Energy bounds for the spin-1 Heisenberg chain with bonds from the substitution A → ABBB, B → AA

An infinite chain has spins Sₙ of length 1 (ħ = 1). A bond of type A adds Sₙ·Sₙ₊₁ to H, and one of type B adds −Sₙ·Sₙ₊₁. The letters are those of the infinite word that A → ABBB, B → AA generates. Bound the ground-state energy per site, e.

Bounds are rounded outwards (lower ones down, upper ones up). Gaps come from the printed bounds.

The word begins ABBBAAAAAAABBBABBBABBBAB. The letter counts transform by [[1, 2], [3, 0]], with leading eigenvalue 3, so A and B have frequencies 1/2 and 1/2. Counting longer words in the substituted ones gives theirs likewise. Share each term equally among the windows of three spins that hold it. H is the sum of the windows' operators, so e is at least the mean of their lowest levels.

bonds | frequency | operator | lowest level
AA | 1/3 | 0.5 S₁·S₂ + 0.5 S₂·S₃ | −1.5
AB | 1/6 | 0.5 S₁·S₂ − 0.5 S₂·S₃ | −√7/2 ≈ −1.3229
BA | 1/6 | −0.5 S₁·S₂ + 0.5 S₂·S₃ | −√7/2 ≈ −1.3229
BB | 1/3 | −0.5 S₁·S₂ − 0.5 S₂·S₃ | −1

So e ≥ −1.2743.

On four spins equal shares give −1.2732. Shares may depend on the word, if they still add up along the chain. These optimized and rounded ones do better:

bonds | frequency | operator | lowest level
AAA | 5/18 | 0.25 S₁·S₂ + 0.5 S₂·S₃ + 0.25 S₃·S₄ | −1.5
AAB | 1/18 | 0.25 S₁·S₂ + 0.75 S₂·S₃ − S₃·S₄ | −2.4285
ABB | 1/6 | 0 | 0
BAA | 1/18 | −S₁·S₂ + 0.75 S₂·S₃ + 0.25 S₃·S₄ | −2.4285
BAB | 1/9 | −S₁·S₂ + S₂·S₃ − S₃·S₄ | −3.5849
BBA | 1/6 | 0 | 0
BBB | 1/6 | −S₂·S₃ | −1

So e ≥ −1.2515.

On five spins equal shares give −1.2414. These optimized and rounded ones do better:

bonds | frequency | operator | lowest level
AAAA | 2/9 | 0.2 S₁·S₂ + 0.3 S₂·S₃ + 0.3 S₃·S₄ + 0.2 S₄·S₅ | −1.4396
AAAB | 1/18 | 0.2 S₁·S₂ + 0.4 S₂·S₃ + 0.6 S₃·S₄ − 0.7 S₄·S₅ | −2.4046
AABB | 1/18 | 0.1 S₁·S₂ + 0.2 S₂·S₃ − 0.3 S₃·S₄ − 0.5 S₄·S₅ | −1.2146
ABBB | 1/6 | 0 | 0
BAAA | 1/18 | −0.7 S₁·S₂ + 0.6 S₂·S₃ + 0.4 S₃·S₄ + 0.2 S₄·S₅ | −2.4046
BABB | 1/9 | −0.4 S₁·S₂ + 0.5 S₂·S₃ − 0.6 S₃·S₄ − 0.5 S₄·S₅ | −2.2521
BBAA | 1/18 | −0.5 S₁·S₂ − 0.3 S₂·S₃ + 0.2 S₃·S₄ + 0.1 S₄·S₅ | −1.2146
BBAB | 1/9 | −0.5 S₁·S₂ − 0.6 S₂·S₃ + 0.5 S₃·S₄ − 0.4 S₄·S₅ | −2.2521
BBBA | 1/6 | 0 | 0

So e ≥ −1.2226.

From above, cut the chain into blocks in symmetrized ground states, so that cut bonds average to zero. For example, open blocks have ground energies −2.000 for A, −1.000 for B, −4.646 for AAA, −3.871 for AAB, −3.602 for ABB, −3.585 for BAB and −3.000 for BBB. Optimized cuts give e ≤ −0.833 for blocks of up to 2 spins, −0.987 for 4, −1.055 for 6, −1.090 for 8 and −1.113 for 10. With up to six, the main blocks are ABBBA (33% of the spins), BBABB (22%) and AAAAA (22%). After 6 substitutions A and B become blocks of 862 and 596 spins that tile the chain with the frequencies of A and B. On them, matrix-product states of bond dimension 16 have energies of at most −1041.39 and −701.02, so the mean energy over the mean length gives e ≤ −1.195.

In the optimized lower bounds below, each window may pass to the next any operator on their common spins, which can beat the shares printed above. A gap is the distance to −1.195, as a fraction of |e| ≈ 1.195.

spins | words | equal shares | gap | optimized | gap | time
3 | 4 | −1.2743 | 6.6% | −1.2743 | 6.6% | 0.2 s
4 | 7 | −1.2732 | 6.5% | −1.251 | 4.7% | 0.8 s
5 | 9 | −1.2414 | 3.9% | −1.221 | 2.2% | 2 s
6 | 11 | −1.238 | 3.6% | −1.215 | 1.7% | 13 s

Hence −1.215 ≤ e ≤ −1.195. The lower bound comes from the optimized windows of six spins in this table, by a separate certificate that is not printed.